Moment bounds for ions of spin 1/2 and 1 joined by a ligand at 135°

The cluster has five orbitals and seven electrons, with model parameters in eV:
- ion A: orbital d₁ at ε = −2; U = 4
- ligand L: orbitals x and y at ε = −8; U = 4, J = 0.8
- ion B: orbitals d₁ and d₂ at ε = −4.4; U = 4, J = 0.8
Each atom has Σ εᵢnᵢ + U Σ nᵢ↑nᵢ↓, plus Kanamori's (U − 5J/2)nᵢnⱼ − 2J Sᵢ·Sⱼ + J(c†ᵢ↑c†ᵢ↓cⱼ↓cⱼ↑ + h.c.) for each pair of its orbitals. The hopping −t Σσ (c†ᵢσ cⱼσ + h.c.) has t = 0.92 for A(d₁)–L(x); t = −0.92 for B(d₁)–L(x); t = 0.38 for A(d₁)–L(y) and B(d₁)–L(y).

E(S) is this finite model's lowest energy with total spin S, measured from −25.2 eV, the rounded minimum without hopping. Do high-degree operators on single atoms or bilinears between atoms give the better lower bound?

Bounds are rounded outwards (lower ones down, upper ones up). Gaps and percentages come from the printed numbers, and those marked ≤ are rounded up.

Writing n(s) for n electrons with spin s, the interacting atoms have these lowest energies at and near their fillings:
- A: 0(0) at 0; 1(1/2) at −2; 2(0) at 0
- L: 2(0) at −12.8; 2(1) at −14.4; 3(1/2) at −16; 4(0) at −16
- B: 1(1/2) at −4.4; 2(0) at −5.6; 2(1) at −7.2; 3(1/2) at −5.2

Without hopping, a lowest state has 1(1/2) on A, 4(0) on L and 2(1) on B, at −2 − 16 − 7.2. With it, numerical eigenvectors give E(1/2) ≤ −0.84042 and E(3/2) ≤ −0.76266. For certified lower bounds we minimize ⟨H⟩ over symmetric moments that make ⟨X†Y⟩ positive semidefinite for X and Y in one list for the whole cluster, in a state annihilated by Σnᵢ − 7, by the total Sᶻ − S and S⁺, and by operators that lead to an impossible sector. The list always has 1, c, c† and the bilinears within each atom.

One route adds the bilinears between atoms, which gives the D, Q and G conditions. The other makes each interacting atom's density matrix positive, and adds the spin-½ parts of its cubic operators c†cc and quintic ones c†c†ccc, with adjoints, in which just one orbital, a hopping one, appears an odd number of times. For example, with L's orbitals numbered in order, the commutator of c₁↑ with that atom's energy is −8c₁↑ + 4n₁↓c₁↑ + 1.6n₂↑c₁↑ + 2.4n₂↓c₁↑ − 0.8S⁻₂c₁↓ + 0.8c†₁↓c₂↓c₂↑. Spin dressing adds Sᶻc↑ + S⁻c↓, with an ion's spin and another atom's hopping electron.

constraints | moments for each S | seconds | E(1/2) ≥ | E(3/2) ≥ | gap/|E(1/2)|
atomic density matrices | 127, 127 | 0.2 | −1.327 | −0.7763 | 58%
those + cubic | 277, 277 | 0.7 | −0.9291 | −0.76267 | 11%
those + cubic + quintic | 549, 549 | 1.6 | −0.9223 | −0.76267 | 9.7%
DQG | 273, 273 | 0.4 | −0.84051 | −0.76267 | ≤0.02%
DQG + atomic density matrices | 285, 285 | 1.0 | −0.84051 | −0.76267 | ≤0.02%
both routes | 645, 645 | 2.8 | −0.84046 | −0.76267 | ≤0.01%
both + spin dressing | 847, 847 | 3.6 | −0.84046 | −0.76267 | ≤0.01%

For the doublet, which hopping takes down to −0.840 eV, DQG ends within 0.09 meV, while the atomic route leaves 81.88 meV. The trial states put the quartet 77.76 meV above the doublet, and the table proves at least 77.75 meV. These are some uncertified optimal moments for S = 1/2, each rounded on its own, where a hop is Σσ (c†c + h.c.).

mean of | first row | with cubic | DQG | last row | trial state, symmetrized
electrons in A(d₁) | 1.013 | 1.084 | 1.136 | 1.136 | 1.136
electrons in L(x) | 1.552 | 1.695 | 1.746 | 1.746 | 1.746
electrons in L(y) | 1.961 | 1.952 | 1.973 | 1.973 | 1.973
electrons in B(d₁) | 1.000 | 1.096 | 1.145 | 1.145 | 1.145
electrons in B(d₂) | 1.474 | 1.173 | 1.000 | 1.000 | 1.000
spin squared on A | 0.740 | 0.677 | 0.639 | 0.639 | 0.639
spin squared on B | 1.405 | 1.637 | 1.807 | 1.807 | 1.807
hop A(d₁)–L(x) | 1.176 | 0.820 | 0.733 | 0.733 | 0.733
hop A(d₁)–L(y) | 0.188 | 0.272 | 0.187 | 0.187 | 0.187
hop L(x)–B(d₁) | −1.172 | −0.795 | −0.725 | −0.725 | −0.725
hop L(y)–B(d₁) | 0.186 | 0.262 | 0.184 | 0.184 | 0.184
spin product of A and B | −0.552 | −0.691 | −0.773 | −0.773 | −0.773

Scaling every hopping changes the comparison as follows, leaving out S = 3/2 (within 1 meV throughout).

S | factor | E(S) ≤ | with cubic | gap | DQG | gap
1/2 | 0.25 | −0.061025 | −0.06187 | 1.4% | −0.061026 | ≤0.01%
1/2 | 0.5 | −0.23479 | −0.2458 | 4.7% | −0.23481 | ≤0.01%
1/2 | 2 | −2.67577 | −2.932 | 9.6% | −2.67594 | ≤0.01%
1/2 | 4 | −7.67851 | −7.960 | 3.7% | −7.67887 | ≤0.01%